Building the Kantorovich potential of five electrons on 10 sites of a triangular lattice

A finite lattice model has five electrons, at most one per site. Along two unit vectors at 60°, the sites are A (0,0), B (1,0), C (4,0), D (0,1), E (1,1), F (3,1), G (0,2), H (1,2), J (2,2), K (0,4). The gate-screened pair energy 120(1/r − 1/√(r² + 16)) is rounded to w = 91, 42, 33, 20, 16, 12, 11, 9 at squared distances r² = 1, 3, 4, 7, 9, 12, 13, 16. The mean occupations are ρ = A 0.25, B 0.3, C 0.35, D 0.3, E 0.45, F 0.8, G 0.4, H 0.8, J 0.95, K 0.4. A plan is a mixture of configurations (lists of occupied sites) with these means, and V is the least mean repulsion of any plan. No quantum state with these occupations has less.

The pair energies are
   B  C  D  E  F  G  H  J  K
A 91  9 91 42 11 33 20 12  9
B    16 91 91 20 42 33 20 11
C       11 20 91 12 20 33  9
D          91 16 91 42 20 16
E             33 91 91 42 20
F                20 42 91 16
G                   91 33 33
H                      91 42
J                         33

Given any potential u on the sites, call a configuration's repulsion minus its sum of u its net energy. If c is the lowest of the 252 net energies, averaging gives V ≥ c + Σ u_i ρ_i. Start from u = 0. The lowest configuration is ACGJK, so V ≥ c = 9 + 33 + 12 + 9 + 12 + 33 + 9 + 33 + 33 + 33 = 216.

If every lowest configuration has at most k electrons in a set S, but ρ(S) > k, raising u on S by δ gains δ(ρ(S) − k), until a fuller configuration ties. Each step scans many sets for an S with a large gain. It lists the configurations that are lowest, then one that ties with them soonest and its present net energy.
1. S = DEFGHJ has ρ = 3.7 but gets 2 from ACGJK. AFGJK has 3 there, at 291, so δ = 75. Now u = (0, 0, 0, 75, 75, 75, 75, 75, 75, 0), c = 66, V ≥ 343.5.
2. S = BHJ has ρ = 2.05 but gets 1 from ACGJK, AFGJK, CDGJK. BCGJK has 2 there, at 242 − 75 − 75 = 92, so δ = 26. Now u = (0, 26, 0, 75, 75, 75, 75, 101, 101, 0), c = 40, V ≥ 370.8.
3. S = CEFGHJ has ρ = 3.75 but gets 3 from ACGJK, AFGJK, BCGJK, CDGJK, CDHJK. CEGJK has 4 there, at 326 − 75 − 75 − 101 = 75, so δ = 35. Now u = (0, 26, 35, 75, 110, 110, 110, 136, 136, 0), c = −65, V ≥ 397.05.
4. S = CEFHJ has ρ = 3.35 but gets at most 3 from ACGJK, AFGJK, BCGJK, CDGJK, CDHJK, CEGJK. ACEHJ has 4 there, at 380 − 35 − 110 − 136 − 136 = −37, so δ = 28. Now u = (0, 26, 63, 75, 138, 138, 110, 164, 164, 0), c = −149, V ≥ 406.85.
5. S = ABFHJK has ρ = 3.5 but gets at most 3 from ACEHJ, CDHJK, CEGJK. AFGHJ has 4 there, at 444 − 138 − 110 − 164 − 164 = −132, so δ = 17. Now u = (17, 43, 63, 75, 138, 155, 110, 181, 181, 17), c = −200, V ≥ 415.35.
6. S = BCEFGHK has ρ = 3.5 but gets 3 from ACEHJ, AFGHJ, CDHJK, DFHJK. EFGJK has 4 there, at 412 − 138 − 155 − 110 − 181 − 17 = −189, so δ = 11. Now u = (17, 54, 74, 75, 149, 166, 121, 192, 181, 28), c = −233, V ≥ 420.85.
7. S = BCF has ρ = 1.45 but gets 1 from ACEHJ, AFGHJ, CDHJK, DFHJK, EFGJK. BCGHJ has 2 there, at 391 − 54 − 74 − 121 − 192 − 181 = −231, so δ = 2. Now u = (17, 56, 76, 75, 149, 168, 121, 192, 181, 28), c = −235, V ≥ 421.75.
8. S = BDE has ρ = 1.05 but gets at most 1 from ACEHJ, AFGHJ, BCGHJ, BFGHJ, BFGJK, CDFHJ, CDHJK, DFHJK, EFGJK. DEFJK has 2 there, at 378 − 75 − 149 − 168 − 181 − 28 = −223, so δ = 12. Now u = (17, 68, 76, 87, 161, 168, 121, 192, 181, 28), c = −247, V ≥ 422.35.
9. S = BCEFHJK has ρ = 4.05 but gets 4 from ACEHJ, BCGHJ, BFGHJ, BFGJK, CDFHJ, CDHJK, DEFJK, DFHJK, EFGJK. CEFHK has 5 there, at 384 − 76 − 161 − 168 − 192 − 28 = −241, so δ = 6. Now u = (17, 74, 82, 87, 167, 174, 121, 198, 187, 34), c = −271, V ≥ 422.65.
10. S = AF has ρ = 1.05 but gets at most 1 from ACEHJ, BCGHJ, BFGHJ, BFGJK, CDFHJ, CDHJK, CEFHK, DEFJK, DFHJK, EFGJK. AEFJK has 2 there, at 309 − 17 − 167 − 174 − 187 − 34 = −270, so δ = 1. Now u = (18, 74, 82, 87, 167, 175, 121, 198, 187, 34), c = −272, V ≥ 422.7.

The lowest configurations can now be mixed into ρ, and such a plan attains the bound:
probability | configuration | repulsion | sum of u
0.3 | BFGHJ | 20 + 42 + 33 + 20 + 20 + 42 + 91 + 91 + 33 + 91 = 483 | 755
0.2 | ACEHJ | 9 + 42 + 20 + 12 + 20 + 20 + 33 + 91 + 42 + 91 = 380 | 652
0.15 | DFHJK | 16 + 42 + 20 + 16 + 42 + 91 + 16 + 91 + 42 + 33 = 409 | 681
0.1 | CDFHJ | 11 + 91 + 20 + 33 + 16 + 42 + 20 + 42 + 91 + 91 = 457 | 729
0.1 | EFGJK | 33 + 91 + 42 + 20 + 20 + 91 + 16 + 33 + 33 + 33 = 412 | 684
0.05 | AEFJK | 42 + 11 + 12 + 9 + 33 + 42 + 20 + 91 + 16 + 33 = 309 | 581
0.05 | CEFHK | 20 + 91 + 20 + 9 + 33 + 91 + 20 + 42 + 16 + 42 = 384 | 656
0.05 | DEFJK | 91 + 16 + 20 + 16 + 33 + 42 + 20 + 91 + 16 + 33 = 378 | 650
Hence V = 0.3·483 + 0.2·380 + 0.15·409 + 0.1·457 + 0.1·412 + 0.05·309 + 0.05·384 + 0.05·378 = 422.7, which is 82.91 below the mean field, Σ_{i<j} w_ij ρ_i ρ_j ≈ 505.61. Relative to that 82.91, the gap was 249% initially, 63% after step 2, 8.9% after step 5, 0.42% after step 8 and 0.060% after step 9.

An error in the potential leaves the bound valid, at this price:
change | a lowest configuration | change in c | change in Σ u_i ρ_i | loss
u_J + 5 | ACEHJ | −5 | 4.75 | 0.25
u_J − 5 | CEFHK | 0 | −4.75 | 4.75
u_H + 5 | ACEHJ | −5 | 4 | 1
u_H − 5 | AEFJK | 0 | −4 | 4
u_G + 5 | BFGHJ | −5 | 2 | 3
u_G − 5 | ACEHJ | 0 | −2 | 2
u_C + 5 | ACEHJ | −5 | 1.75 | 3.25
u_C − 5 | AEFJK | 0 | −1.75 | 1.75